Diamagnetism and the Landau bound combined

(a) A particle in the plane has H = Π² + V, where Π = p − A and ħ = 2m = 1. The field curl A is B = r², and V = r²/2 + r/2. Enclose its lowest energy E₀ over all angular momenta.
(b) As in (a), with B = 6r².
(c) As in (a), with B = 8r².

Bounds are rounded outwards (lower ones down, upper ones up). Gaps and percentages come from the rounded numbers as printed.

(a) As [Π₁, Π₂] = iB, Π² − B is a square. By the diamagnetic inequality also Π² ≥ div W − W² for any radial field W, with div W = W′ + W/r. Mixing them in shares θ and 1 − θ gives H ≥ U = V + θB + (1 − θ)(div W − W²).

θ = 1 has U = 3r²/2 + r/2, and so E₀ ≥ 0.

θ = 0 with W = 7r/10 + 3/20 has
  U = r²/2 + r/2 + (−49r²/100 − 21r/100 + 551/400 + 3/(20r)) = r²/100 + 29r/100 + 551/400 + 3/(20r)
  r(U − 71/40) = r³/100 + 29r²/100 − 159r/400 + 3/20 = (r − 2/3)²(r/100 + 91/300) + r/400 + 41/2700 ≥ 0
so E₀ ≥ 71/40 > 1.77.

θ = 1/4 with W = r + 1/5 has
  U = r²/2 + r/2 + (1/4)r² + (3/4)(−r² − 2r/5 + 49/25 + 1/(5r)) = r/5 + 147/100 + 3/(20r)
  r(U − 9/5) = r²/5 − 33r/100 + 3/20 = (1/5)(r − 33/40)² + 111/8000 ≥ 0
so E₀ ≥ 9/5 = 1.8.

Upper bound. Take A azimuthal, of size r³/4. Radial states see the potential r⁶/16 + r²/2 + r/2. The state ψ = e^(−a²r²/2) has ⟨rⁿ⁺²⟩/⟨rⁿ⟩ = (n + 2)/(2a²) and ⟨r⟩ = √π/(2a), and kinetic energy a². So ⟨H⟩ = a² + 3/(8a⁶) + 1/(2a²) + √π/(4a), which has a minimum near a = 1.11, and a = 9/8 gives E₀ ≤ 81/64 + 32768/177147 + 32/81 + 2√π/9 < 2.24.

So 1.80 ≤ E₀ ≤ 2.24, a gap of 32% of ⟨Π²⟩ (1.38). Numerically (uncertified) E₀ ≈ 2.217. On the same scale the lower bounds 0.00, 1.77 and 1.80 miss it by 161%, 32% and 30%, and the upper by 1.7%.

(b) θ = 1 has U = 13r²/2 + r/2, and so E₀ ≥ 0.

θ = 0 with W = 2r/3 + 1/6 has
  U = r²/2 + r/2 + (−4r²/9 − 2r/9 + 47/36 + 1/(6r)) = r²/18 + 5r/18 + 47/36 + 1/(6r)
  r(U − 7/4) = r³/18 + 5r²/18 − 4r/9 + 1/6 = (r − 2/3)²(r/18 + 19/54) + 5/486 ≥ 0
so E₀ ≥ 7/4 = 1.75.

θ = 1/2 with W = 5r/2 + 1/6 has
  U = r²/2 + r/2 + (1/2)·6r² + (1/2)(−25r²/4 − 5r/6 + 179/36 + 1/(6r)) = 3r²/8 + r/12 + 179/72 + 1/(12r)
  r(U − 11/4) = 3r³/8 + r²/12 − 19r/72 + 1/12 = (3/8)r(r − 1/3)² + (1/3)(r − 1/2)² + r/36 ≥ 0
so E₀ ≥ 11/4 = 2.75.

Upper bound. Take A azimuthal, of size 3r³/2. Radial states see the potential 9r⁶/4 + r²/2 + r/2. The state ψ = e^(−a²r²/2) has ⟨rⁿ⁺²⟩/⟨rⁿ⟩ = (n + 2)/(2a²) and ⟨r⟩ = √π/(2a), and kinetic energy a². So ⟨H⟩ = a² + 27/(2a⁶) + 1/(2a²) + √π/(4a), which has a minimum near a = 1.62, and a = 5/3 gives E₀ ≤ 25/9 + 19683/31250 + 9/50 + 3√π/20 < 3.86.

So 2.75 ≤ E₀ ≤ 3.86, a gap of 35% of ⟨Π²⟩ (3.20). Numerically (uncertified) E₀ ≈ 3.702. On the same scale the lower bounds 0.00, 1.75 and 2.75 miss it by 116%, 61% and 30%, and the upper by 4.9%.

(c) θ = 1 has U = 17r²/2 + r/2, and so E₀ ≥ 0.

θ = 0 with W = r/2 + 1/4 has
  U = r²/2 + r/2 + (−r²/4 − r/4 + 15/16 + 1/(4r)) = r²/4 + r/4 + 15/16 + 1/(4r)
  r(U − 3/2) = r³/4 + r²/4 − 9r/16 + 1/4 = (r − 2/3)²(r/4 + 9/16) + r²/48 + 11r/144 ≥ 0
so E₀ ≥ 3/2 = 1.5.

θ = 1/2 with W = 17r/6 + 1/6 has
  U = r²/2 + r/2 + (1/2)·8r² + (1/2)(−289r²/36 − 17r/18 + 203/36 + 1/(6r)) = 35r²/72 + r/36 + 203/72 + 1/(12r)
  r(U − 123/40) = 35r³/72 + r²/36 − 23r/90 + 1/12 = (r − 2/5)²(35r/72 + 5/12) + 1/60 ≥ 0
so E₀ ≥ 123/40 > 3.07.

Upper bound. Take A azimuthal, of size 2r³. Radial states see the potential 4r⁶ + r²/2 + r/2. The state ψ = e^(−a²r²/2) has ⟨rⁿ⁺²⟩/⟨rⁿ⟩ = (n + 2)/(2a²) and ⟨r⟩ = √π/(2a), and kinetic energy a². So ⟨H⟩ = a² + 24/a⁶ + 1/(2a²) + √π/(4a), which has a minimum near a = 1.73, and a = 5/3 gives E₀ ≤ 25/9 + 17496/15625 + 9/50 + 3√π/20 < 4.35.

So 3.07 ≤ E₀ ≤ 4.35, a gap of 35% of ⟨Π²⟩ (3.70). Numerically (uncertified) E₀ ≈ 4.150. On the same scale the lower bounds 0.00, 1.50 and 3.07 miss it by 112%, 72% and 29%, and the upper by 5.4%.